A parabolic quantum dot with Dresselhaus coupling in a magnetic field

An electron in the continuum plane has H = ½π² + 1.125r² + 0.75(σ_xπ_x − σ_yπ_y) + ½σ_z, with π = p + 2(−y, x) for a field B = 4, Pauli matrices σ and ħ = m = e = 1. Enclose E, the lowest level with J = L_z − σ_z/2 = 3/2.

Bounds, including intermediate ones, are rounded outwards (lower ones down, upper ones up). Relative gaps and percentages come from the printed numbers.

The Fock–Darwin frequencies are Ω = √(2.25 + 4) = 2.5 and Ω ± B/2 = 4.5 and 0.5. With n₊ and n₋ circular quanta, L_z = n₊ − n₋ and the energy is 2.5 + 4.5n₊ + ½n₋ + ½σ_z. The coupling raises n₊ while turning ↓ to ↑, with the squared element (0.75·4.5)²(n₊ + 1)/2.5 = 4.55625(n₊ + 1), and raises n₋ while turning ↑ to ↓, with 0.05625(n₋ + 1). The sector is a chain with energies aᵢ and bonds bᵢ from i to i + 1:
i | n₊, n₋, spin | aᵢ | bᵢ²
0 | 1, 0, ↓ | 6.5 | 9.1125
1 | 2, 0, ↑ | 12 | 0.05625
2 | 2, 1, ↓ | 11.5 | 13.66875
3 | 3, 1, ↑ | 17 | 0.1125
4 | 3, 2, ↓ | 16.5 | 18.225
5 | 4, 2, ↑ | 22 | 0.16875
6 | 4, 3, ↓ | 21.5 | 729/32

Read as a gauge field, the coupling costs 0.5625, and the diamagnetic inequality gives H ≥ 1.5 − 0.5625 − 0.5 = 0.4375. Completing a square on each mode instead leaves 2.5 − 0.5 − 1.0125 for ↓ and 2.5 + 0.5 − 0.1125 for ↑, so H ≥ 0.9875.

Cutting the chain gives upper bounds. For lower bounds, Cauchy–Schwarz trades each bond b of the tail for shifts −w and −b²/w of its two sites. If the tail then stays above ε, there are at most as many levels below ε as negative pivots dᵢ = aᵢ − ε − bᵢ²/dᵢ₊₁.

Keep 3 sites, with w alternating between 1.2 and 0.012 from b₂ on. Site 3 becomes 17 − 0.012 − 13.66875/1.2 ≥ 5.59737, and site 4 becomes 16.5 − 1.2 − 0.1125/0.012 ≥ 5.92500. Every two sites these rise by 1.2 and 0.31. At ε = 5.16470:
  d₂ = 6.3353 − 1.2 ≈ 5.1353
  d₁ = 6.8353 − 0.05625/5.1353 ≈ 6.8243464
  d₀ = 1.3353 − 9.1125/6.8243464 ≈ 0.0000073
With no negative pivots, E ≥ 5.16470. The plain cut at ε = 5.16505 has
  d₂ = 6.33495
  d₁ = 6.83495 − 0.05625/6.33495 ≈ 6.8260707
  d₀ = 1.33495 − 9.1125/6.8260707 ≈ −0.0000054
With one negative pivot, E ≤ 5.16505.

Keep 5 sites, with w alternating between 1.1 and 0.012 from b₄ on. Site 5 becomes 22 − 0.012 − 18.225/1.1 ≥ 5.419818181, and site 6 becomes 21.5 − 1.1 − 0.16875/0.012 ≥ 6.337500000. Every two sites these rise by 0.86 and 0.31. At ε = 5.164721321:
  d₄ = 11.335278679 − 1.1 ≈ 10.23528
  d₃ = 11.835278679 − 0.1125/10.23528 ≈ 11.82428728
  d₂ = 6.335278679 − 13.66875/11.82428728 ≈ 5.179289343
  d₁ = 6.835278679 − 0.05625/5.179289343 ≈ 6.82441811565
  d₀ = 1.335278679 − 9.1125/6.82441811565 ≈ 0.00000000094
With no negative pivots, E ≥ 5.164721321. The plain cut at ε = 5.164721358 has
  d₄ = 11.335278642
  d₃ = 11.835278642 − 0.1125/11.3353 ≈ 11.8253539
  d₂ = 6.335278642 − 13.66875/11.8253539 ≈ 5.17939357
  d₁ = 6.835278642 − 0.05625/5.17939357 ≈ 6.8244182972
  d₀ = 1.335278642 − 9.1125/6.8244182972 ≈ −0.00000000054
With one negative pivot, E ≤ 5.164721358.

In exact arithmetic, with gaps relative to the oscillator energy 2.5:
sites | first w | lower | upper | relative gap | seconds
1 | 1.4 | 5.0 | 6.6 | 0.64 | 0.03
2 | 0.012 | 5.1645 | 5.1665 | 8.0e-4 | 0.04
3 | 1.2 | 5.16470 | 5.16505 | 1.4e-4 | 0.04
4 | 0.012 | 5.16472128 | 5.16472169 | 1.6e-7 | 0.04
5 | 1.1 | 5.164721321 | 5.164721358 | 1.5e-8 | 0.04

The eigenstate's weights on sites 0 to 4 are about 0.8360, 0.1636, 3.4e-4, 3.4e-5 and 3.6e-8 (uncertified). They give ⟨σ_z⟩ ≈ −0.673. Second-order perturbation theory from site 0 gives 6.5 − 9.1125/5.5 ≈ 4.843, which is below the best lower bound by 13% of 2.5.

The lowest level at six values of J:
J | without the coupling | lower | upper
3/2 | 6.5 | 5.16472 | 5.16473
1/2 | 2 | 1.26759 | 1.26760
−1/2 | 2.5 | 1.72687 | 1.72688
−3/2 | 3 | 2.18845 | 2.18846
−5/2 | 3.5 | 2.65199 | 2.65200
−7/2 | 4 | 3.11720 | 3.11721
Of these, J = 1/2 is the lowest.